10 repelling beads joined by 11 springs into two beads bridged by strands of 3, 4 and 4 springs

Classical beads a to j move in three dimensions. Each of the springs ab, ag, bc, bj, cd, de, ef, eh, fg, hi, ij has the energy r²/2, and each of the 45 pairs of beads adds 1/r², r being their distance. Springs can cross. Enclose the lowest energy E₀.

Bounds are rounded outwards (lower ones down, upper ones up), the best c down, and energies in other dimensions up. Gaps come from the printed bounds.

For any w > 0, 1/r² ≥ m(w) − wr²/2 with m = √(2w), and equality at w = 2/r⁴. Giving each pair a weight w leaves Σ m(w) plus a quadratic form in the positions, with the matrix Ω = L − L(w), where L is the springs' graph Laplacian and L(w) that of the weights. So Ω ⪰ 0 proves E₀ ≥ Σ m(w).

Equal weights. The degrees are 2, 3, 2, 2, 3, 2, 2, 2, 2, 2, and det(λ − L) = λ(λ − 2)(λ² − 4λ + 2)(λ³ − 8λ² + 18λ − 10)². Its lowest nonzero root, 0.58579, must cover the eigenvalue 10w of L(w), so w = 0.05857 (rounded down) and E₀ ≥ 15.40.

Paths. There are 11, 14, 17, 3 pairs at graph distances D = 1, 2, 3, 4. Try w = c/D⁴. By Cauchy–Schwarz a pair's r² is at most D times the sum of r² along a shortest path, so it loads each spring there by c/D³, shared equally among such paths. The loads, divided by c, are
ab bj ef eh: 1 + 3/8 + 5/27 + (3/2)/64 = 1.5836
bc de: 1 + 3/8 + 5/27 = 1.5602
cd: 1 + 2/8 + 5/27 = 1.4352
ag fg hi ij: 1 + 2/8 + 4/27 + (3/2)/64 = 1.4216
Loads up to 1 keep Ω ⪰ 0, so c ≈ 0.6315. The unrounded c gives m ≈ 1.1238, 0.2810, 0.1249, 0.0702 and E₀ ≥ 18.62. Testing Ω directly allows c = 0.7222, for 19.92.

Free weights. E is convex in the Gram matrix of the beads, so its minimum in 9 dimensions is easy to find, and its unrounded distances give the best w, here rounded down.
pairs | D | r | w | m
ab bj ef eh | 1 | 1.408 | 0.509 | 1.0090
ag fg hi ij | 1 | 1.346 | 0.608 | 1.1027
bc de | 1 | 1.397 | 0.525 | 1.0247
cd | 1 | 1.347 | 0.607 | 1.1018
ac cj df dh | 2 | 2.290 | 0.0727 | 0.3813
af hj | 2 | 2.360 | 0.0644 | 0.3589
aj fh | 2 | 2.467 | 0.054 | 0.3286
bd ce | 2 | 2.376 | 0.0628 | 0.3544
bg bi eg ei | 2 | 2.460 | 0.0546 | 0.3305
ad cf ch dj | 3 | 2.902 | 0.0281 | 0.2371
ae bf bh ej | 3 | 2.907 | 0.028 | 0.2366
ai fi gh gj | 3 | 3.274 | 0.0173 | 0.1860
be | 3 | 2.741 | 0.0354 | 0.2661
cg ci dg di | 3 | 2.899 | 0.0283 | 0.2379
ah fj | 4 | 3.414 | 0.0147 | 0.1715
gi | 4 | 3.612 | 0.0117 | 0.1530
Ω has the diagonal 0.604, 1.194, 0.547, 0.547, 1.194, 0.604, 0.572, 0.604, 0.572, 0.604, and exact elimination finds only the positive pivots 0.604, 0.794, 0.321, 0.151, 0.186, 0.275, 0.002, 0.006, 0.005. So E₀ ≥ 20.881. Weights of 14 digits (<0.01 s) give 20.892779, and with the best of 150 descents in 3D,
20.892779 ≤ E₀ ≤ 20.892780.

Relative to the upper bound, the gap is 26% with equal weights, 11% with paths, 4.7% with the best c and under 0.0001% with free weights. The relaxed optimum spans 3 dimensions (numerically), with Σx² = 12.6, 10.2, 6.01 along its principal axes. The best energies found in 1D (42.4129) and in 2D (22.1051) obey the same bound.